Weighted cluster bounds for the site-dependent Hubbard model on the strained honeycomb lattice at n = 5/6

Spin-½ electrons move on an infinite two-dimensional lattice with sites A and B in each cell. Each cell's bonds, with the far end's cell offset in brackets, are of two types:
  α (zigzag chains): B–A(1,0), B–A(0,1), with t = 1
  β (between chains): A–B, with t = 2
Each site has three bonds.

  H = −Σ_bonds t T_ij + Σ_sites U d_i,

with T_ij = Σ_σ (c†_iσ c_jσ + h.c.), n_i = n_i↑ + n_i↓ and d_i = n_i↑ n_i↓. Here U = 6 on A; U = 0 on B. There are n = 5/6 electrons per site, or 5/3 per cell, and e is the ground-state energy per site. How well do clusters of 2 to 8 sites, and stars, bound e from below?

Bounds are rounded outwards (lower ones down, upper ones up), and levels are rounded down unless marked “about”. Unless stated otherwise, gaps and percentages come from the printed numbers.

Single bonds. Sharing each site's terms equally among its bonds writes H − μ Σ n_i, with μ = −2.1, as a sum of two-site operators h.
  α, 2 per cell (1 = B, 2 = A): h = −T_12 + 2 d_2 + 0.7(n_1 + n_2). Its covalent and two ionic singlets form [[1.4, −√2, −√2], [−√2, 1.4, 0], [−√2, 0, 3.4]]. With N = 0 to 4 electrons the lowest levels are 0, −0.3, −0.3093, 3.1 − √2 ≥ 1.6857 and 4.8.
  β, 1 per cell (1 = A, 2 = B): h = −2 T_12 + 2 d_1 + 0.7(n_1 + n_2). Its covalent and two ionic singlets form [[1.4, −2√2, −2√2], [−2√2, 3.4, 0], [−2√2, 0, 1.4]]. The levels are 0, −1.3, −2.2273, 3.1 − √5 ≥ 0.8639 and 4.8.
A cell has ⟨Σ n_i⟩ = 5/3, so e ≥ [2 × (−0.3093) − 2.2273 − 2.1 × 5/3]/2 ≥ −3.1730.

Stars. Give each site its own terms and half of each of its bonds. Its neighbours then enter through a single orbital 2, with hopping ½√(Σt²).
  A: Σt² = 2 × 1² + 2², so h = −√1.5 T_12 + 6 d_1, with lowest levels 0, −0.5√6 ≥ −1.2248, −1.9315, 3 − 0.5√42 ≥ −0.2404 and 6 for N = 0 to 4.
  B: Σt² = 2 × 1² + 2², so h = −√1.5 T_12, with lowest levels 0, −0.5√6 ≥ −1.2248, −√6 ≥ −2.4495, −0.5√6 ≥ −1.2248 and 0 for N = 0 to 4.
So e ≥ [−1.9315 − 2.4495]/2 = −2.1905.

Upper bounds come from trial states. Uncorrelated sites, filled at random so as to minimize just the on-site terms, have energy 0. A Hartree–Fock state with no appreciable local spins and about equal densities on equivalent sites gives e ≤ −1.7823. Separate strips holding 8/9 of the bonds, in matrix-product states of bond dimension 120, give e ≤ −1.7816. A gap is the distance from a lower bound to −1.7823, relative to the energy 1.7823 gained over the uncorrelated sites.

Anderson's clusters. Averaging a ground state over the lattice's symmetries keeps its energy and gives equivalent terms equal means. So if a cluster operator h has the same total coefficient, for each type of term, as one cell of H − μ Σ n_i, then 2e − (5/3)μ = ⟨h⟩, which is at least the lowest level λ of h over all sectors of particle number and Sᶻ. Each bound has its own best μ, and a cluster's means refer to a mixture of the lowest states of h with the right density. The table gives the lower bound on e when each total is shared equally, and when the shares are optimized. Sites are named by position, so B10 is site B of cell (1,0).
row | sites | shape | bonds | largest sector | equal weights | optimized | gap | seconds
(a) | A00 B00 A01 | path | 1α 1β | 9 | −2.6470 | −2.6470 | 49% | <0.1
(b) | A00 B00 A01 B01 | path | 1α 2β | 36 | −2.4107 | −2.3355 | 31% | <0.1
(c) | A00 B00 A01 A10 | star | 2α 1β | 36 | −2.3133 | −2.2845 | 28% | <0.1
(d) | A01 B01 A10 B10 A11 | path | 2α 2β | 100 | −2.4839 | −2.4821 | 39% | 0.1
(e) | A00 B00 A01 B01 A10 | tree | 2α 2β | 100 | −2.3514 | −2.1938 | 23% | 0.2
(f) | B00 A01 B01 A10 B10 A11 | 6-ring | 4α 2β | 400 | −2.2504 | −2.1781 | 22% | 0.5
(g) | A01 B01 A02 B10 A11 B11 | tree | 3α 2β | 400 | −2.2531 | −2.0479 | 15% | 1
(h) | A00 B00 A01 B01 A10 B10 A11 | 6-ring, one dangling site | 4α 3β | 1225 | −2.1875 | −2.1243 | 19% | 1
(i) | A01 B01 A02 B02 B10 A11 B11 | tree | 3α 3β | 1225 | −2.1800 | −2.0410 | 15% | 2
(j) | A00 B00 A01 B01 A10 B10 A11 B11 | 6-ring, two dangling sites | 4α 4β | 4900 | −2.0886 | −2.0217 | 13% | 9
(k) | A01 B01 A02 A10 B10 A11 B11 A20 | tree | 4α 3β | 4900 | −2.2982 | −2.0363 | 14% | 10
With equal weights (d), (e) and (k) each lose to some smaller cluster. Optimized, (g) with 6 sites beats every equal-weight row. At equal size, optimized (g) beats (f) and (i) beats (h) despite having fewer bonds.

Number the sites as listed, from 1. Row (b) has bonds α 23, β 12 34. Its optimized weights, at μ = −0.65, round to
  h = −2 T_23 − 0.66 T_12 − 1.34 T_34 + 0.53 d_1 + 5.47 d_3 + 0.19 n_1 + 0.46 n_3 + 0.44 n_2 + 0.21 n_4.
With 0, 1, 2, … electrons the lowest levels are about 0.00, −2.06, −3.51, −3.587, −3.588, −2.84, −1.87, 1.77, 8.60. The proved minimum gives e ≥ [−3.5883 − 0.65 × 5/3]/2 ≥ −2.3359. A separate certificate, not shown, has less rounded coefficients, and its own minimum over all particle numbers gives −2.3355.

Row (f) has bonds α 12 14 36 56, β 23 45. Its optimized weights, at μ = −1.38, round to
  h = −1.12(T_12 + T_14)/2 − 0.88(T_36 + T_56)/2 − 2(T_23 + T_45)/2 + 5.67(d_2 + d_4)/2 + 0.33 d_6 + 1.1(n_2 + n_4)/2 + 0.28 n_6 + 0.12 n_1 + 1.26(n_3 + n_5)/2.
The levels are about 0.00, −0.90, −1.69, −1.94, −2.016, −2.056, −2.056, −1.23, −0.29, 1.70, 3.92, 7.65, 11.52. The proved minimum gives e ≥ [−2.0565 − 1.38 × 5/3]/2 ≥ −2.1783. A separate certificate with less rounded coefficients gives −2.1781.

Row (g) has bonds α 23 25 45, β 12 56. Its optimized weights, at μ = −0.23, round to
  h = −0.02 T_23 − 1.06 T_25 − 0.92 T_45 − 0.26 T_12 − 1.74 T_56 + 0.43 d_1 + 5.57 d_5 + 0.12 n_1 + 0.11 n_5 + 0.2 n_2 − 0.02 n_4 + 0.05 n_6.
The levels are about 0.00, −2.15, −3.59, −3.680, −3.710, −3.713, −3.716, −3.709, −3.698, −3.25, −2.59, 0.46, 6.92. The proved minimum gives e ≥ [−3.7164 − 0.23 × 5/3]/2 ≥ −2.0499. A separate certificate with less rounded coefficients gives −2.0479.

Row (i) has bonds α 23 26 56, β 12 34 67. In its certificate, at μ = −0.34, h is the sum over rows of the coefficient times the average of the operators.
operators | equal share | mean at equal shares (uncertified) | optimized coefficient, rounded
T_ij on α bonds, total −2:
  T_23 | 1/3 | 0.84 | −0.21
  T_26 | 1/3 | 0.71 | −1
  T_56 | 1/3 | 1.22 | −0.79
T_ij on β bonds, total −2:
  T_12 | 1/3 | 1.50 | −0.37
  T_34 | 1/3 | 1.60 | −0.2
  T_67 | 1/3 | 1.22 | −1.43
d_i on A, total 6:
  d_1 | 1/3 | 0.03 | 0.59
  d_3 | 1/3 | 0.06 | 0.59
  d_6 | 1/3 | 0.08 | 4.82
n_i on A, total 0.34:
  n_1 | 1/3 | 0.59 | 0.11
  n_3 | 1/3 | 0.66 | 0.07
  n_6 | 1/3 | 0.71 | 0.16
n_i on B, total 0.34:
  n_2 | 1/4 | 1.25 | 0.24
  n_4 | 1/4 | 1.43 | 0.08
  n_5 | 1/4 | 0.68 | −0.01
  n_7 | 1/4 | 0.68 | 0.03
The levels are about 0.00, −1.81, −3.04, −3.29, −3.488, −3.510, −3.515, −3.514, −3.510, −3.17, −2.65, −1.85, −0.95, 1.72, 7.36. The proved minimum gives e ≥ [−3.5155 − 0.34 × 5/3]/2 ≥ −2.0411. A separate certificate with less rounded coefficients gives −2.0410. Equal weights let ⟨n_4⟩ exceed ⟨n_7⟩ by 0.75, and the optimum brings both to about 1.01.

Reweighting (i) gains 0.1390, or 35% of its gap at equal weights. By the unrounded bounds of separate runs, reweighting only n_i gives 59% of that gain, only T_ij gives 32% and only d_i gives 7%. Reweighting all but n_i gives 91%, all but T_ij gives 65% and all but d_i gives 82%.

The gap 0.2587 of (i) splits among the terms of H by the difference of their uncertified means:
term | coefficient per site | mean in the bound | in the best trial state | part of the gap
T_ij on α bonds | −1 | 0.7991 | 0.6289 | 0.1702
T_ij on β bonds | −1 | 1.4156 | 1.3864 | 0.0292
d_i on A | 3 | 0.0579 | 0.0777 | 0.0594
These approximate parts add up to 0.2588.

Result: −2.0217 ≤ e ≤ −1.7823, a gap of 13%. The lower bound comes from row (j), by a separate certificate that is not shown.